Bosons at fillings 1/2, 3/2 and 6 of the lowest Landau level, with V₀ = 1, V₂ = 0.5, V₄ = 0.1 and V₆ = 0.1

Spinless bosons on the infinite plane are confined to the lowest Landau level, with ν particles per flux quantum. A pair with relative angular momentum m costs Vₘ, with V₀ = 1, V₂ = 0.5, V₄ = 0.1 and V₆ = 0.1, and all others zero. We bound e, the least energy per particle, in this projected model.

Bounds are rounded outwards: lower ones down, and upper ones (the trial states' energies) up. Gaps and percentages come from the printed numbers.

The guiding centres Rⱼ have a structure factor s = ⟨|Σⱼ exp(ik·Rⱼ)|²⟩/N ≥ 0, averaged over angles and without the mean density's peak. Write x = k² and [f] = ∫s f exp(−x/2) dx. A particle has on average aₘ = 2ν − 2(−1)ᵐ + [Lₘ] ≥ 0 partners of relative angular momentum m, with Laguerre's Lₘ(x). The statistics make aₘ = 0 for odd m. With U = L₀ + 0.5L₂ + 0.1L₄ + 0.1L₆ = 17/10 − 2x + (13/10)x² − (2/5)x³ + (1/15)x⁴ − (1/200)x⁵ + (1/7200)x⁶, e = ½ΣVₘaₘ = 1.7ν − 1.7 + [U]/2. Since s ≥ 0, any W ≤ U has [W] ≤ [U]. A certificate is a W whose moment the constraints bound from below. Interval arithmetic proves each inequality for all x > 0.

ν = 1/2.
W = −0.59L₁ + 0.145L₂ − 0.196L₃ − 0.04L₅ + 0.085L₆ = −0.596 + 0.578x + 0.432x²/2 − 1.104x³/6 + 1.075x⁴/24 − 0.47x⁵/120 + 0.085x⁶/720 ≤ U

x | 0.5 | 1 | 2 | 2.7 | 4 | 8 | 15.7
U | 0.9790 | 0.6618 | 0.6156 | 0.7831 | 1.416 | 9.736 | 104
W | −0.2733 | 0.0550 | 0.5509 | 0.7817 | 1.336 | 9.717 | 103

So [W] = 2.112 + 1.192ν + 0.145a₂ + 0.085a₆, and e ≥ −0.85 + 1.354 = 0.504.

ν = 3/2.
W = −0.54L₁ − 0.17L₃ − 0.07L₅ + 0.03L₆ = −0.75 + 1.22x − 0.76x²/2 + 0.27x³/6 + 0.1x⁴/24 − 0.11x⁵/120 + 0.03x⁶/720 ≤ U

x | 0.5 | 1 | 2.5 | 4 | 7 | 10 | 15.1
U | 0.979 | 0.662 | 0.725 | 1.416 | 6.572 | 17.26 | 77.88
W | −0.229 | 0.138 | 0.712 | 1.229 | 4.105 | 10.12 | 76.88

So [W] = 1.62 + 1.5ν + 0.03a₆, and e ≥ 0.85 + 1.935 = 2.785.

ν = 6.
W = −0.5L₁ − 0.1L₃ − 0.1L₅ = −0.7 + 1.3x − 1.3x²/2 + 1.1x³/6 − 0.5x⁴/24 + 0.1x⁵/120 ≤ U

x | 0.5 | 1 | 2 | 2.7 | 4 | 7 | 10 | 14.8
U | 0.9790 | 0.6618 | 0.6156 | 0.7831 | 1.416 | 6.572 | 17.26 | 67.91
W | −0.1909 | 0.1133 | 0.4600 | 0.6925 | 1.353 | 3.418 | 5.633 | 62.68

So [W] = 1.4 + 1.4ν, and e ≥ 8.5 + 4.9 = 13.4.

From above, a condensate with one vortex in each cell of area 2π has e = νΣU(G²) exp(−G²/2), over all reciprocal vectors. The triangular lattice's first shells, of six each, have G² = 4π/√3 times 1, 3 and 4, where U = 7.321, 1754 and 18600. The table sums all shells, unrounded, and its rectangular lattice is the best of 93 shapes tried. Laughlin's 1/p state has aₘ = 0 for m < p, so its energy is at most the largest that the constraints then allow.

State | ν = 1/2 | ν = 3/2 | ν = 6
triangular vortex lattice | 1.57 | 4.69 | 18.73
square vortex lattice | 1.44 | 4.31 | 17.22
rectangular vortex lattice, sides 1 : √3.75 | 1.30 | 3.88 | 15.51
Laughlin fluid | 1.53 (1/2) | – | –
domains of Laughlin's 1/2 and a vortex lattice | – | 4.33 (lattice at ν = 7/4) | –

Optimized lower bounds follow, first from the pair constraints up to a given m, and last with one group of them left out.

Constraints | ν = 1/2 | ν = 3/2 | ν = 6 | Time
m ≤ 6 | 0.50 | 2.81 | 13.92 | 0.03 s
m ≤ 7 | 0.50 | 2.81 | 13.92 | 0.03 s
m ≤ 11 | 0.52 | 3.05 | 14.53 | 0.04 s
m ≤ 15 | 0.52 | 3.06 | 14.55 | 0.06 s
m ≤ 19 | 0.52 | 3.06 | 14.56 | 0.07 s
m ≤ 19 without the statistics' zeros | 0 | 0.84 | 8.49 | –
m ≤ 19 without aₘ ≥ 0 | 0.42 | 2.96 | 14.43 | –

With gaps relative to the best trial energy:
At ν = 1/2, 0.52 ≤ e ≤ 1.30 (60%).
At ν = 3/2, 3.06 ≤ e ≤ 3.88 (21%).
At ν = 6, 14.56 ≤ e ≤ 15.51 (6.1%).

The first amplitudes at the relaxations' optima are uncertified, and 0 means under 0.0005.

m | 0 | 2 | 4 | 6
ν = 1/2: aₘ with pair constraints | 0.36 | 0 | 6.98 | 0
in the best trial state | 1.40 | 1.49 | 3.75 | 0.61
ν = 3/2: aₘ with pair constraints | 3.12 | 3.07 | 14.84 | 0
in the best trial state | 4.21 | 4.46 | 11.25 | 1.84
ν = 6: aₘ with pair constraints | 15.43 | 17.57 | 49.13 | 0
in the best trial state | 16.85 | 17.84 | 45.00 | 7.35